Sum-rule bounds on the polarizability of HBeNC

HBeNC is linear, in the order H–Be–N–C along z. It has Be–H = 1.32 Å, Be–N = 1.53 Å and N–C = 1.18 Å. Ĥ is the Coulomb Hamiltonian of 8 electrons (10 more are frozen) in 8 orbitals: 1π⁴ 6σ² 7σ² of Hartree–Fock (RHF) in aug-cc-pVDZ, and the 4 virtual combinations spanning their coupled response to an electric field along z. Its rounded integrals define a finite-basis problem, not the continuum one. Energies are in Eh, with totals counted from E(RHF) = −107.563 Eh. The Fock levels are 1π −0.510 (67% on N), 6σ −0.494 (44% on H), 7σ −0.484 (74% on C), v₁ 0.101 (53% on Be), v₂ 0.203 and v₃ 0.331. Percentages are uncertified weights of orbitals on atoms and, below, of vectors in excitations i → a of the RHF determinant (only the largest are listed).

ψ is the lowest of 492 ¹A₁ states (in C₂v). An excited state n, at ω above it, has strength s = |⟨n|Z|ψ⟩|², where Z sums the electrons' coordinates. Bound α_zz = 2Σs/ω in atomic units, from the sums m_k = Σsωᵏ, which are expectation values in ψ, and a sharp floor under ω. Bounds are rounded outwards. Widths are taken from the printed bounds; other table entries, intermediate steps and diagnostics use unrounded values.

Z takes ψ into 491 excited ¹A₁ states, as 52% 1π → v₁, 15% 6σ → v₂ and 13% 7σ → v₂. The lowest (98% 1π → v₁) has ω ≥ Δ = 0.317. Both ψ and Δ come from an untimed diagonalization, and are then verified. The sums are m₀ = 7.78245, m₁ = 3.39321, m₂ = 1.50698 and m₃ = 0.699449. Putting every ω at Δ gives Unsöld's α_zz ≤ 2m₀/Δ = 15.565/0.317 ≈ 49.2. The mean is a₁ = m₁/m₀ = 0.43601, so by convexity α_zz ≥ 15.565/0.43601 ≈ 35.69. With the variance b₁² = m₂/m₀ − a₁² ≈ 0.00354, the worst case is a 2×2 matrix with elements a₁, b₁ and a* that has one level at Δ. That needs a* = 0.317 + 0.00354/(0.43601 − 0.317) ≈ 0.3467, so α_zz ≤ 15.565/(0.43601 − 0.00354/0.3467) ≈ 36.56. From m₃ the true element is a₂ ≈ 1.105, and 15.565/(0.43601 − 0.00354/1.105) ≈ 35.962 is a lower bound again. In general the sums through m_2k fix k Lanczos steps, and α_zz = 2m₀/(a₁ − b₁²/(a₂ − b₂²/…)). As the derivatives of 1/ω alternate in sign, this is too low when cut off after a_k (Gauss), and too high when closed by the a* that puts a pole at Δ (Radau):
k | a_k | b_k | a* | α_zz ≥ | ≤ | width/middle
1 | 0.4360 | 0.05946 | 0.3467 | 35.69 | 36.56 | 2.4%
2 | 1.105 | 0.3761 | 0.5036 | 35.962 | 36.054 | 0.26%
3 | 1.273 | 0.5413 | 0.6980 | 35.992 | 36.010 | 0.050%
4 | 1.628 | 0.7410 | 0.9077 | 35.9980 | 36.0025 | 0.012%

The 4 steps take 1 ms. At k = 2, Gauss puts the rounded strengths 7.722 at 0.431 and 0.060 at 1.110, and Radau 0.366 at 0.317, 7.386 at 0.438 and 0.031 at 1.289. The uncertified spectrum's main lines are 7.05 at 0.425 (41% 1π → v₁), 0.411 at 0.466 (49% 1π → v₁) and 0.198 at 0.552 (68% 7σ → v₃). Radau's pole at Δ gives 6.4% of its bound, but that level is dark. The upper side has 59% of the unrounded slack. The oscillator strengths sum to 2m₁ = 6.79, against 8 active electrons.

For comparison, coupled Hartree–Fock with all electrons and all of aug-cc-pVDZ gives α_zz = 38.4 (uncertified). At a frequency ν < 0.317, 2/ω becomes 1/(ω − ν) + 1/(ω + ν). At k = 4, the ν² coefficient of α_zz lies in [194.62, 195.05], and α_zz(ν) in:
ν | k = 1 | k = 2 | k = 4
0.095 | [37.4, 38.7] | [37.79, 37.95] | [37.8451, 37.8546]
0.19 | [44.0, 47.4] | [44.62, 45.15] | [44.741, 44.794]
0.29 | [64.0, 103.9] | [65.6, 74.2] | [66.1, 67.7]

Changing Be–N from 1.53 Å, with new orbitals:
Be–N | Δ | m₀ | a₁ | b₁ | α_zz at k = 1 | at k = 4
1.30 Å | 0.330 | 7.753 | 0.4479 | 0.0566 | [34.61, 35.33] | [34.9029, 34.9076]
1.80 Å | 0.306 | 7.856 | 0.4226 | 0.0727 | [37.1, 38.6] | [37.6480, 37.6548]
2.10 Å | 0.296 | 8.071 | 0.4043 | 0.100 | [39.9, 42.7] | [41.082, 41.111]

So α_zz rises at each step from 1.30 Å to 2.10 Å.